An electron in a ring with a magnetic field and a Robin wall: local-energy bounds

In effective atomic units, H = ½(−i∇ + A)² acts in the 2D continuum region 1 < r < 2, with ψ = 0 at r = 1 and ∂ψ/∂r = −2ψ at r = 2. The vector potential A_φ = 2r describes a uniform field B = 4. States go as e^(imφ). Bound E, the lowest level with m = 0, from both sides. Levels are counted within that sector.

Bounds, including intermediate ones, are rounded outwards (lower ones down, upper ones up). Gaps and shortfalls come from the printed numbers.

Here ½(m/r + A_φ)² = 2r². Since 2r² ≥ 2, and the lowest level without it is at least 2.448, E ≥ 4.448.

Put r = 1 + x and write the radial function as f(x). On 0 < x < 1,
  Hf = [−(1 + x)f″ − f′ + (4 + 12x + 12x² + 4x³)f]/(2 + 2x).
The boundary conditions are f(0) = 0 and f′(1) = −2f(1). If f > 0 inside, E lies between the extremes of the local energy e = Hf/f (Barta). For e to stay finite, f needs f″(0) = −f′(0).

For f = a₀ + a₁x + a₂x² + a₃x³ that means a₀ = 0, a₁ + 2a₂ = 0 and 2a₀ + 3a₁ + 4a₂ + 5a₃ = 0, so f = 10x − 5x² − 2x³ = x(10 − 5x − 2x²). Then e = (36 + 59x + 26x² − 22x³ − 22x⁴ − 4x⁵)/(10 + 5x − 7x² − 2x³), which is least at x = 0 and greatest at x = 1, so 3.6 ≤ E ≤ 73/6.

Degree 4 allows:
  f = x(6 − 3x − 6x² + 4x³) = 6x − 3x² − 6x³ + 4x⁴,
  f′ = 6 − 6x − 18x² + 16x³,
  f″ = −6 − 36x + 48x²,
  (2 + 2x)·Hf = 72x + 66x² − 52x³ − 68x⁴ − 36x⁵ + 24x⁶ + 16x⁷,
  e = (36 + 33x − 26x² − 34x³ − 18x⁴ + 12x⁵ + 8x⁶)/(6 + 3x − 9x² − 2x³ + 4x⁴).
Expand both polynomials in x^j(1 − x)^(6 − j):
j | numerator | denominator | ratio
0 | 36 | 6 | 6.00
1 | 249 | 39 | 6.38
2 | 679 | 96 | 7.07
3 | 912 | 112 | 8.14
4 | 594 | 64 | 9.28
5 | 151 | 17 | 8.88
6 | 11 | 2 | 5.50
The denominators are positive, so f has no other zero and e is a weighted mean of the ratios. Rows 6 and 4, rounded outwards, prove 5.50 ≤ E ≤ 9.29. Subdivision sharpens that to 5.50 ≤ E ≤ 8.43, with e least at x = 1.

Degree 5 does better:
  f = x(26 − 13x − 42x² + 47x³ − 14x⁴) = 26x − 13x² − 42x³ + 47x⁴ − 14x⁵,
  f′ = 26 − 26x − 126x² + 188x³ − 70x⁴,
  f″ = −26 − 252x + 564x² − 280x³,
  (2 + 2x)·Hf = 408x + 74x² − 484x³ − 18x⁴ − 48x⁵ + 228x⁶ + 20x⁷ − 56x⁸,
  e = (204 + 37x − 242x² − 9x³ − 24x⁴ + 114x⁵ + 10x⁶ − 28x⁷)/(26 + 13x − 55x² + 5x³ + 33x⁴ − 14x⁵).
Expand both polynomials in x^j(1 − x)^(7 − j):
j | numerator | denominator | ratio
0 | 204 | 26 | 7.846
1 | 1465 | 195 | 7.513
2 | 4264 | 569 | 7.494
3 | 6476 | 835 | 7.756
4 | 5400 | 673 | 8.024
5 | 2407 | 306 | 7.866
6 | 570 | 76 | 7.500
7 | 62 | 8 | 7.750
Rows 2 and 4, rounded outwards, prove 7.493 ≤ E ≤ 8.024. Subdivision sharpens that to 7.611 ≤ E ≤ 7.847, with e least near x = 0.22.

The next level in the sector is Δ ≈ 9.99 higher. Polynomials fitted to flatten e about a numerical solution's energy, checked exactly, give:
degree | lower | upper | gap/Δ | seconds
5 | 7.61 | 7.87 | 0.026 | 0.008
7 | 7.720 | 7.745 | 0.0025 | 0.02
9 | 7.73253 | 7.73351 | 9.8e-5 | 0.01
11 | 7.733011 | 7.733030 | 1.9e-6 | 0.02
14 | 7.733020573 | 7.733020611 | 3.8e-9 | 0.03

At E ≈ 7.733 the eigenfunction's series begins x − 0.5x² − 1.58x³ + 1.37x⁴ + 0.493x⁵, and f/26 begins x − 0.5x² − 1.62x³ + 1.81x⁴ − 0.538x⁵. The printed f of degree 5 has ⟨r⟩ ≈ 1.584, against 1.582 for the eigenfunction (both uncertified). Its bounds are 0.024 Δ apart, while its mean energy is only 1.9e-5 Δ above E (from unrounded values). The comparison bound falls short of the best upper bound by 0.33 Δ (potential's minimum).

The sector's lowest level of H + gr² is concave in g, with slope ⟨r²⟩. Local-energy bounds put it above 7.98758 at g = 0.1, above 7.47753 at g = −0.1 and below 7.73303 at g = 0. The two chords give 2.5455 ≤ ⟨r²⟩ ≤ 2.5550.